Bounds on the lowest ²Σu⁺ and ⁴Σu⁺ levels of three electrons on six charges 3/2 (line, R = 1.5 bohr)

Three electrons move in the continuum around fixed point charges: X(1), X(2), X(3), X(4), X(5) and X(6) lie on a line in that order, with spacing R, where R = 1.5. In atomic units Ĥ = h₁ + h₂ + h₃ + 1/r₁₂ + 1/r₁₃ + 1/r₂₃, with h = −∇²/2 − (3/2)/r_X(1) − (3/2)/r_X(2) − (3/2)/r_X(3) − (3/2)/r_X(4) − (3/2)/r_X(5) − (3/2)/r_X(6). Energies omit the Coulomb energy among the centres, 5·(9/4)/1.5 + 4·(9/4)/3 + 3·(9/4)/4.5 + 2·(9/4)/6 + (9/4)/7.5 = 13.05. The point group is D∞h, of whose rotations about the z axis only multiples of 45° are used to sort the states. In each of the sectors ²Σu⁺ (transforming like z) and ⁴Σu⁺, the levels are E₀ ≤ E₁ ≤ …, with each multiplet counted once. Enclose E₀.

Bounds are rounded outwards (lower ones and ρ down, upper ones up). Percentage gaps come from the printed numbers.

The simplest bound unites the centres. With the hydrogen-like g_A = −∇²/2 − 9/r_A, h = (1/6)g_X(1) + (1/6)g_X(2) + (1/6)g_X(3) + (1/6)g_X(4) + (1/6)g_X(5) + (1/6)g_X(6), so dropping the repulsion and filling each g's shells gives at least −91.125 for doublets (1s² 2s) and −60.75 for quartets (1s 2s 2p). The states of h below −1.71 are counted by the eigenvalues above 1 of its Birman–Schwinger kernel. Expanding that in 2310 Sturmians, with a bound on the rest, shows that eigenvalue number 25 is at most 0.998, so there are only 24: 6×σg + 4×σu + 3×πu + 2×πg + δg + δu. Gaussian orbitals |i⟩ approximate those, and 2×σu + πg + πu + 2×σg more allow for correlation. Bounds on their residuals prove h ≥ Σ eᵢ|i⟩⟨i| − 1.71(1 − P), where P projects on all 32. These are the main ones used below, with their radius about the centre of charge, their mean inverse distance from each kind of centre (which shows where they sit) and their e:

orbital | √⟨r²⟩ | ⟨1/r_X(1)⟩ | ⟨1/r_X(2)⟩ | ⟨1/r_X(3)⟩ | e
1σg | 1.41 | 0.30 | 0.58 | 1.10 | −4.677
1σu | 2.14 | 0.39 | 0.82 | 0.72 | −4.344
2σg | 2.58 | 0.50 | 0.80 | 0.59 | −3.976
2σu | 2.73 | 0.58 | 0.55 | 0.74 | −3.582
3σg | 3.4 | 0.77 | 0.54 | 0.41 | −3.078
1πu | 2.0 | 0.27 | 0.43 | 0.61 | −2.920
3σu | 3.2 | 0.67 | 0.63 | 0.59 | −2.833
1πg | 2.6 | 0.32 | 0.47 | 0.46 | −2.612
1δg | 2.7 | 0.24 | 0.34 | 0.43 | −2.072

Without repulsion a configuration has its bare energy, the sum of its e. Bazley's projection restores part of the repulsion: by Cauchy–Schwarz, 1/r₁₂ is at least the operator that is (Q r₁₂ Q)⁻¹ on a set Q of orbital pairs and 0 elsewhere. One use of it is to split Ĥ into pairs, as half the sum of hᵢ + hⱼ + 2/rᵢⱼ. Each term is then above −8.322 (³Σu⁺) as a triplet and −8.348 (¹Σg⁺) as a singlet. That gives (3/4)(−8.322 − 8.348) ≥ −12.503 for doublets, which have on average 3/2 pairs of each kind, and (3/2)(−8.322) ≥ −12.483 for quartets, whose three pairs are all triplets. With the three projected repulsions kept together, a state with an electron outside P is only known to lie above the other two electrons' bound plus that electron's −1.71. That is a ceiling on the bounds, at −8.748 − 1.71 = −10.458 for doublets and −8.648 − 1.71 = −10.358 for quartets. With all pairs in Q, the sectors with the lowest bounds are:

sector | lowest configuration | bare | configurations | E₀ ≥
²Σu⁺ | (1σg)² 1σu | −4.677 − 4.677 − 4.344 = −13.698 | 873 | −12.201
²Σg⁺ | 1σg (1σu)² | −4.677 − 4.344 − 4.344 = −13.365 | 877 | −12.030
²Πu | (1σg)² 1πu | −4.677 − 4.677 − 2.920 = −12.274 | 1084 | −10.791
²Πg | (1σg)² 1πg | −4.677 − 4.677 − 2.612 = −11.966 | 1079 | −10.683
²Δg | (1σg)² 1δg | −4.677 − 4.677 − 2.072 = −11.426 | 643 | ceiling
⁴Σu⁺ | 1σg 1σu 2σg | −4.677 − 4.344 − 3.976 = −12.997 | 367 | −11.891
⁴Σg⁺ | 1σg 1σu 2σu | −4.677 − 4.344 − 3.582 = −12.603 | 347 | −11.455
⁴Πg | 1σg 1σu 1πu | −4.677 − 4.344 − 2.920 = −11.941 | 508 | −10.728
⁴Πu | 1σg 1σu 1πg | −4.677 − 4.344 − 2.612 = −11.633 | 500 | −10.519
⁴Δu | 1σg 1σu 1δg | −4.677 − 4.344 − 2.072 = −11.093 | 291 | ceiling

The next bare energies in ²Σu⁺ are 1σg 1σu 2σg at −12.997, (1σg)² 2σu at −12.936 and 1σu (2σg)² at −12.296. The next bare energies in ⁴Σu⁺ are 1σg 2σg 2σu at −12.235, 1σg 1σu 3σg at −12.099 and 1σg 2σg 3σu at −11.486. With Q limited to pairs of the lowest orbitals (45 s in all), the ceiling and the first two levels' bounds are:

orbitals | ²Σu⁺ ceiling | E₀ ≥ | E₁ ≥ | ⁴Σu⁺ ceiling | E₀ ≥ | E₁ ≥
2 | −10.488 | −12.652 | −12.409 | −10.385 | −12.652 | −12.237
3 | −10.478 | −12.351 | −12.259 | −10.370 | −11.969 | −11.874
4 | −10.476 | −12.245 | −11.732 | −10.363 | −11.923 | −11.732
7 | −10.472 | −12.236 | −11.661 | −10.362 | −11.910 | −11.150
11 | −10.466 | −12.222 | −11.641 | −10.360 | −11.902 | −11.133
18 | −10.465 | −12.217 | −11.635 | −10.360 | −11.900 | −11.131
24 | −10.463 | −12.213 | −11.627 | −10.359 | −11.895 | −11.120
29 | −10.463 | −12.209 | −11.622 | −10.359 | −11.893 | −11.118
32 | −10.458 | −12.201 | −11.615 | −10.358 | −11.891 | −11.112

For a normalized ψ of K symmetrized correlated Gaussians, λ = ⟨Ĥ⟩ is an upper bound and r = (Ĥ − λ)ψ is the residual. If λ < ρ ≤ E₁, then (Ĥ − E₀)(Ĥ − ρ) ≥ 0, which gives Temple's E₀ ≥ λ − ‖r‖²/(ρ − λ). Even with half its kinetic energy, h is certified to stay above −7.3. So with T the electrons' kinetic energy and any s > 0, Ĥ + c ≥ (T + s)/2 for c = 21.9 + s/2. Dividing the product by Ĥ + c discounts the residual's short wavelengths, and gives the weighted bound E₀ ≥ λ − μ(ρ + c)/(ρ − λ) for a certified μ ≥ 2⟨r|(T + s)⁻¹|r⟩. Both norms are rounded up far enough to cover the rounding of λ.

²Σu⁺ has ρ = −11.615, s = 5 and c = 24.4:

K | λ | ‖r‖² | μ | Temple's bound | weighted bound | seconds
4 | −11.796 | 5.38 | 0.310 | −41.6 | −33.693 | 0.2
8 | −11.939 | 4.66 | 0.204 | −26.4 | −19.989 | 0.4
16 | −12.033 | 4.10 | 0.132 | −21.85 | −16.071 | 1.2
32 | −12.094 | 3.26 | 0.0691 | −18.90 | −13.939 | 4.0
64 | −12.123 | 2.23 | 0.0318 | −16.52 | −12.924 | 14
128 | −12.135 | 1.39 | 0.0106 | −14.81 | −12.396 | 54
256 | −12.1399 | 0.792 | 0.00311 | −13.65 | −12.2157 | 230

In the last row ρ − λ = 0.5249, so the weighted bound subtracts 0.00311·12.785/0.5249 ≤ 0.0758.

⁴Σu⁺ has ρ = −11.112, s = 5 and c = 24.4:

K | λ | ‖r‖² | μ | Temple's bound | weighted bound | seconds
2 | −11.440 | 5.74 | 0.363 | −29.0 | −26.146 | 0.1
4 | −11.626 | 5.47 | 0.243 | −22.3 | −17.909 | 0.3
8 | −11.728 | 4.50 | 0.148 | −19.04 | −14.921 | 0.7
16 | −11.795 | 3.71 | 0.0809 | −17.23 | −13.369 | 1.7
32 | −11.830 | 2.60 | 0.0351 | −15.46 | −12.480 | 5.1
64 | −11.844 | 1.52 | 0.0115 | −13.93 | −12.053 | 19
128 | −11.8493 | 0.915 | 0.00341 | −13.10 | −11.9108 | 73

In the last row ρ − λ = 0.7373, so the weighted bound subtracts 0.00341·13.288/0.7373 ≤ 0.0615.

Here are the lower bounds together. In brackets is each one's gap to the best upper bound, relative to the ionization energy (the ion's ground energy, from a separate trial function, less this level's upper bound: −8.723 + 12.139 = 3.416 for ²Σu⁺) and the mean electron repulsion (1.056 for ⁴Σu⁺).

method | ²Σu⁺ | ⁴Σu⁺
united centres | −91.125 (2312%) | −60.75 (4631%)
bare | −13.698 (46%) | −12.997 (109%)
pairs | −12.503 (11%) | −12.483 (60%)
Bazley, 32 orbitals | −12.201 (1.8%) | −11.891 (3.9%)
Temple | −13.65 (44%) | −13.10 (118%)
weighted | −12.2157 (2.2%) | −11.9108 (5.8%)
E₀ ∈ | [−12.201, −12.1399] | [−11.891, −11.8493]

⁴Σu⁺ − ²Σu⁺ is in [0.2489, 0.3517], and the first row whose bound on ⁴Σu⁺ proves that order is "Bazley, 32 orbitals". Adding 13.05 for the centres puts ²Σu⁺ above 0.849, at least 4.224 above separated centres with one 1s electron on a charge 3/2, one 1s electron on another charge 3/2 and one 1s electron on another charge 3/2 (−9/8 − 9/8 − 9/8 = −3.375). Adding 13.05 for the centres puts ⁴Σu⁺ above 1.159, at least 4.534 above separated centres with one 1s electron on a charge 3/2, one 1s electron on another charge 3/2 and one 1s electron on another charge 3/2. The lowest doublet is ²Σu⁺, as the same methods give ²Σg⁺ ≥ −12.030, ²Πu ≥ −10.791, ²Πg ≥ −10.683 and at least −10.458 in every other sector. The lowest quartet is ⁴Σu⁺, as the same methods give ⁴Σg⁺ ≥ −11.455, ⁴Πg ≥ −10.728, ⁴Πu ≥ −10.519 and at least −10.358 in every other sector. The last trial functions have these means, which are not bounds (Σ runs over the electrons or their pairs, and equivalent centres are averaged):

state | kinetic energy | r₁₂ | Σ1/rᵢⱼ | Σ1/r_X(1) | Σ1/r_X(2) | Σ1/r_X(3)
²Σu⁺ | 3.611 | 3.04 | 1.313 | 1.159 | 2.137 | 2.392
⁴Σu⁺ | 4.111 | 3.48 | 1.056 | 1.315 | 2.151 | 2.206